Rotating before bounding: four Pauli strings on two qubits

Each site has a spin ½ with Pauli matrices X, Y, Z, and a string is a product of these. Enclose the lowest eigenvalue E₀ of
  (a) H = −X₁X₂ + Z₁X₂ + X₁Z₂ − Z₁Z₂
  (b) H = X₁X₂ − Z₁X₂ + 2X₁Z₂ − Z₁Z₂
  (c) H = 3X₁X₂ + 2Z₁X₂ − X₁Z₂ − 2Z₁Z₂
  (d) H = −2X₁X₂ − Z₁X₂ + 2X₁Z₂ + Z₁Z₂

Bounds, including intermediate ones, are rounded outwards (lower ones down, upper ones up). Percentages come from the rounded numbers as printed.

(a) A sum Σ aP of mutually anticommuting strings squares to Σ a², so it is at least −√(Σ a²). Splitting the terms into such groups,
  −X₁X₂ + Z₁X₂ ≥ −√(1 + 1) = −√2
  X₁Z₂ − Z₁Z₂ ≥ −√(1 + 1) = −√2
and E₀ ≥ −2√2 ≥ −2.8285.

A unitary U = exp(iθG/2) keeps the spectrum but changes this bound, so G and θ can be chosen to improve it. A string P that anticommutes with G becomes U†PU = cP + i·sPG, where c = cos θ and s = sin θ. G = Y₁ with c = 0.6, s = −0.8 sends
  −X₁X₂ → −0.6X₁X₂ − 0.8Z₁X₂, Z₁X₂ → 0.6Z₁X₂ − 0.8X₁X₂, X₁Z₂ → 0.6X₁Z₂ + 0.8Z₁Z₂, −Z₁Z₂ → −0.6Z₁Z₂ + 0.8X₁Z₂
and gives H′ = −1.4X₁X₂ − 0.2Z₁X₂ + 1.4X₁Z₂ + 0.2Z₁Z₂.

Grouping again,
  −1.4X₁X₂ + 1.4X₁Z₂ ≥ −1.98
  −0.2Z₁X₂ + 0.2Z₁Z₂ ≥ −0.283
so E₀ ≥ −2.263.

For an upper bound, use the original H and take the state with X₁X₂ = Z₁Z₂ = 1. Only products of the fixed strings have nonzero means, so ⟨Z₁X₂⟩ = ⟨X₁Z₂⟩ = 0. This gives ⟨H⟩ = −1 − 1 = −2.

Hence −2.263 ≤ E₀ ≤ −2, a gap of 13% of the trial energy's depth below the spectrum's mean (at 0). Numerically (uncertified) E₀ ≈ −2.0000, so the lower bound has all of the slack.

(b) Grouping the terms,
  X₁X₂ − Z₁X₂ ≥ −√(1 + 1) = −√2
  2X₁Z₂ − Z₁Z₂ ≥ −√(4 + 1) = −√5
and E₀ ≥ −√2 − √5 ≥ −3.6503.

G = Y₁ with c = 0.6, s = 0.8 sends
  X₁X₂ → 0.6X₁X₂ − 0.8Z₁X₂, −Z₁X₂ → −0.6Z₁X₂ − 0.8X₁X₂, 2X₁Z₂ → 1.2X₁Z₂ − 1.6Z₁Z₂, −Z₁Z₂ → −0.6Z₁Z₂ − 0.8X₁Z₂
and gives H′ = −0.2X₁X₂ − 1.4Z₁X₂ + 0.4X₁Z₂ − 2.2Z₁Z₂.

Grouping again,
  −0.2X₁X₂ + 0.4X₁Z₂ ≥ −0.448
  −1.4Z₁X₂ − 2.2Z₁Z₂ ≥ −2.608
so E₀ ≥ −3.056.

For an upper bound, use the original H and take the state with Z₁X₂ = 1, X₁Z₂ = −1. Then ⟨X₁X₂⟩ = ⟨Z₁Z₂⟩ = 0. This gives ⟨H⟩ = −1 + 2·(−1) = −3.

Hence −3.056 ≤ E₀ ≤ −3, a gap of 1.9% of the trial energy's depth below the spectrum's mean (at 0). Numerically E₀ ≈ −3.0000, so the lower bound has all of the slack.

(c) Grouping the terms,
  3X₁X₂ + 2Z₁X₂ ≥ −√(9 + 4) = −√13
  −X₁Z₂ − 2Z₁Z₂ ≥ −√(1 + 4) = −√5
and E₀ ≥ −√5 − √13 ≥ −5.8417.

G = Y₁ with c = 0.6, s = −0.8 sends
  3X₁X₂ → 1.8X₁X₂ + 2.4Z₁X₂, 2Z₁X₂ → 1.2Z₁X₂ − 1.6X₁X₂, −X₁Z₂ → −0.6X₁Z₂ − 0.8Z₁Z₂, −2Z₁Z₂ → −1.2Z₁Z₂ + 1.6X₁Z₂
and gives H′ = 0.2X₁X₂ + 3.6Z₁X₂ + X₁Z₂ − 2Z₁Z₂.

Grouping again,
  0.2X₁X₂ + X₁Z₂ ≥ −1.02
  3.6Z₁X₂ − 2Z₁Z₂ ≥ −4.119
so E₀ ≥ −5.139.

For an upper bound, use the original H and start from the state with X₁X₂ = −1, Z₁Z₂ = 1. Apply U for
  G = Y₁, c₁ = 40/41, s₁ = 9/41
Only products of the fixed strings have nonzero means in the starting state, so ⟨X₁X₂⟩ = −c₁ = −40/41, ⟨Z₁X₂⟩ = ⟨X₁Z₂⟩ = −s₁ = −9/41, ⟨Z₁Z₂⟩ = c₁ = 40/41. This gives ⟨H⟩ = 3·(−40/41) + 2·(−9/41) + 9/41 − 2·(40/41) = −209/41 ≤ −5.0975.

Hence −5.139 ≤ E₀ ≤ −5.0975, a gap of 0.81% of the trial energy's depth below the spectrum's mean (at 0). Numerically E₀ ≈ −5.0990, so the lower bound has 96% of the slack.

(d) Grouping the terms,
  −2X₁X₂ + 2X₁Z₂ ≥ −√(4 + 4) = −2√2
  −Z₁X₂ + Z₁Z₂ ≥ −√(1 + 1) = −√2
and E₀ ≥ −3√2 ≥ −4.2427.

G = Y₂ with c = 0.6, s = −0.8 sends
  −2X₁X₂ → −1.2X₁X₂ − 1.6X₁Z₂, −Z₁X₂ → −0.6Z₁X₂ − 0.8Z₁Z₂, 2X₁Z₂ → 1.2X₁Z₂ − 1.6X₁X₂, Z₁Z₂ → 0.6Z₁Z₂ − 0.8Z₁X₂
and gives H′ = −2.8X₁X₂ − 0.4X₁Z₂ − 1.4Z₁X₂ − 0.2Z₁Z₂.

Grouping again,
  −2.8X₁X₂ − 1.4Z₁X₂ ≥ −3.131
  −0.4X₁Z₂ − 0.2Z₁Z₂ ≥ −0.448
so E₀ ≥ −3.579.

For an upper bound, use the original H and take the state (unnormalized, with Z = 1 on ↑):
  3|↑↑⟩ + 5|↑↓⟩ + 4|↓↓⟩ on sites 1 and 2, with ⟨X₁X₂⟩ = 12/25, ⟨X₁Z₂⟩ = −4/5, ⟨Z₁X₂⟩ = 3/5, ⟨Z₁Z₂⟩ = 0
This gives ⟨H⟩ = −2·(12/25) − 3/5 + 2·(−4/5) = −3.16.

Hence −3.579 ≤ E₀ ≤ −3.16, a gap of 13% of the trial energy's depth below the spectrum's mean (at 0). Numerically E₀ ≈ −3.1623, so the lower bound has over 99% of the slack.